An angle-dependent inverse-square term in three dimensions

(a) In polar coordinates in three dimensions, let K = −∇² − 2/r + V(θ)/r² with V = cos²θ (ħ²/2m = 1). Decide whether K is bounded below on states with L_z = 2, and if so enclose its lowest energy E₀ there.
(b) As in (a), with V = 2 cos²θ.
(c) As in (a), with V = 9 cos²θ.

Bounds are rounded outwards (lower ones down, upper ones up). Gaps and percentages come from the rounded numbers as printed.

(a) Let Λ be the lowest level with L_z = 2 of the angular operator H = L² + V. The radial problem has Λ/r², so by Hardy's inequality K is bounded below in this sector if Λ > −1/4, and not if Λ < −1/4. Writing ψ = f(θ) sin²θ e^(2iϕ) turns H into −Δ + V on f, where Δf = f″ + 5f′ cot θ, with weight sin⁵θ, and V gains the constant 6. With c = cos θ ∈ [−1, 1] and the constant 6 included, V = c² + 6.

For real W(θ), integrating ‖f′ + Wf‖² by parts gives H = A†A + U, with A = d/dθ + W and U = V + div W − W², where div W = W′ + 5W cot θ. As A†A ≥ 0, Λ ≥ inf U, and a number lies under U if the difference can be written with no negative term. With W = ac sin θ, U = a²c⁴ + (−a² + 7a + 1)c² + 6 − a, and inf U is largest near a = −0.141. For W = −(7c/50) sin θ,
  div W = 7/50 − 49c²/50 and W² = 49c²/2500 − 49c⁴/2500
  U = 49c⁴/2500 + c²/2500 + 307/50
  U − 307/50 = 49c⁴/2500 + c²/2500 ≥ 0
so Λ ≥ 307/50 = 6.14.

Take f = 1 − c²/10, so that f′ = (c/5) sin θ. Averaging over the normalized measure, ⟨cⁿ⁺²⟩/⟨cⁿ⟩ = (n + 1)/(n + 7) and odd moments vanish, so ⟨c²⟩ = 1/7, ⟨c⁴⟩ = 1/21 and ⟨c⁶⟩ = 5/231. Then
  norm = ⟨c⁴/100 − c²/5 + 1⟩ = 1/2100 − 1/35 + 1 = 2041/2100
  kinetic = ⟨−c⁴/25 + c²/25⟩ = −1/525 + 1/175 = 2/525
  potential = ⟨c⁶/100 − 7c⁴/50 − c²/5 + 6⟩ = 1/4620 − 1/150 − 1/35 + 6 = 137791/23100
and Λ ≤ (2/525 + 137791/23100)/(2041/2100) < 6.1413301.

So K is bounded below in this sector. Its Friedrichs extension has E₀ = −4/(1 + 2√(Λ + 1/4))², which increases with Λ: E₀ ≥ −4/(1 + 2√(639/100))² = −4/(1 + 3√71/5)² > −0.1090769 and E₀ ≤ −4/(1 + 2√(573967/89804))² < −0.1090579.

So −0.1090769 ≤ E₀ ≤ −0.1090579, a gap of 0.017% of the binding energy. Numerically (uncertified) E₀ ≈ −0.10906337. On the same scale the lower bound misses it by 0.012%, and the upper by 0.0050%.

(b) With c = cos θ ∈ [−1, 1] and the constant 6 included, V = 2c² + 6.

With W = ac sin θ, U = a²c⁴ + (−a² + 7a + 2)c² + 6 − a, and inf U is largest near a = −0.278. For W = −(7c/25) sin θ,
  div W = 7/25 − 49c²/25 and W² = 49c²/625 − 49c⁴/625
  U = 49c⁴/625 − 24c²/625 + 157/25
  U − 3922/625 = 49c⁴/625 − 24c²/625 + 3/625 = (48/625)(c² − 1/4)² + c⁴/625 ≥ 0
so Λ ≥ 3922/625 = 6.2752.

Take f = 1 − c²/5, so that f′ = (2c/5) sin θ. Averaging over the normalized measure, ⟨cⁿ⁺²⟩/⟨cⁿ⟩ = (n + 1)/(n + 7) and odd moments vanish, so ⟨c²⟩ = 1/7, ⟨c⁴⟩ = 1/21 and ⟨c⁶⟩ = 5/231. Then
  norm = ⟨c⁴/25 − 2c²/5 + 1⟩ = 1/525 − 2/35 + 1 = 496/525
  kinetic = ⟨−4c⁴/25 + 4c²/25⟩ = −4/525 + 4/175 = 8/525
  potential = ⟨2c⁶/25 − 14c⁴/25 − 2c²/5 + 6⟩ = 2/1155 − 2/75 − 2/35 + 6 = 11392/1925
and Λ ≤ (8/525 + 11392/1925)/(496/525) = 4283/682 < 6.280059.

So K is bounded below in this sector. Its Friedrichs extension has E₀ = −4/(1 + 2√(Λ + 1/4))², which increases with Λ: E₀ ≥ −4/(1 + 2√(16313/2500))² > −0.107186 and E₀ ≤ −4/(1 + 2√(8907/1364))² < −0.107118.

So −0.107186 ≤ E₀ ≤ −0.107118, a gap of 0.063% of the binding energy. Numerically (uncertified) E₀ ≈ −0.1071437. On the same scale the lower bound misses it by 0.039%, and the upper by 0.024%.

(c) With c = cos θ ∈ [−1, 1] and the constant 6 included, V = 9c² + 6.

With W = (bc³ + ac) sin θ, U = b²c⁸ + (2ab − b²)c⁶ + (a² − 2ab + 9b)c⁴ + (−a² + 7a − 3b + 9)c² + 6 − a, and inf U is largest near a = −1.15 and b = −0.132. For W = (−c³/8 − 23c/20) sin θ,
  div W = −9c⁴/8 − 307c²/40 + 23/20 and W² = −c⁸/64 − 87c⁶/320 − 207c⁴/200 + 529c²/400
  U = c⁸/64 + 87c⁶/320 − 9c⁴/100 + c²/400 + 143/20
  U − 4468/625 = (c² − 1/5)²(c⁴/64 + 89c²/320 + 33/1600) + (3/8000)(1 − c²) ≥ 0
so Λ ≥ 4468/625 = 7.1488.

Take f = 1 − 5c²/8 + c⁴/8, so that f′ = (5c/4 − c³/2) sin θ. Averaging over the normalized measure, ⟨cⁿ⁺²⟩/⟨cⁿ⟩ = (n + 1)/(n + 7) and odd moments vanish, so ⟨c²⟩ = 1/7, ⟨c⁴⟩ = 1/21, ⟨c⁶⟩ = 5/231, ⟨c⁸⟩ = 5/429 and ⟨c¹⁰⟩ = 1/143. Then
  norm = ⟨c⁸/64 − 5c⁶/32 + 41c⁴/64 − 5c²/4 + 1⟩ = 5/27456 − 25/7392 + 41/1344 − 5/28 + 1 = 10195/12012
  kinetic = ⟨−c⁸/4 + 3c⁶/2 − 45c⁴/16 + 25c²/16⟩ = −5/1716 + 5/154 − 15/112 + 25/112 = 2855/24024
  potential = ⟨9c¹⁰/64 − 21c⁸/16 + 309c⁶/64 − 237c⁴/32 + 3c²/2 + 6⟩ = 9/9152 − 35/2288 + 515/4928 − 79/224 + 3/14 + 6 = 23831/4004
and Λ ≤ (2855/24024 + 23831/4004)/(10195/12012) < 7.152575.

So K is bounded below in this sector. Its Friedrichs extension has E₀ = −4/(1 + 2√(Λ + 1/4))², which increases with Λ: E₀ ≥ −4/(1 + 2√(18497/2500))² > −0.096443 and E₀ ≤ −4/(1 + 2√(301877/40780))² < −0.096400.

So −0.096443 ≤ E₀ ≤ −0.096400, a gap of 0.045% of the binding energy. Numerically (uncertified) E₀ ≈ −0.0964172. On the same scale the lower bound misses it by 0.027%, and the upper by 0.018%.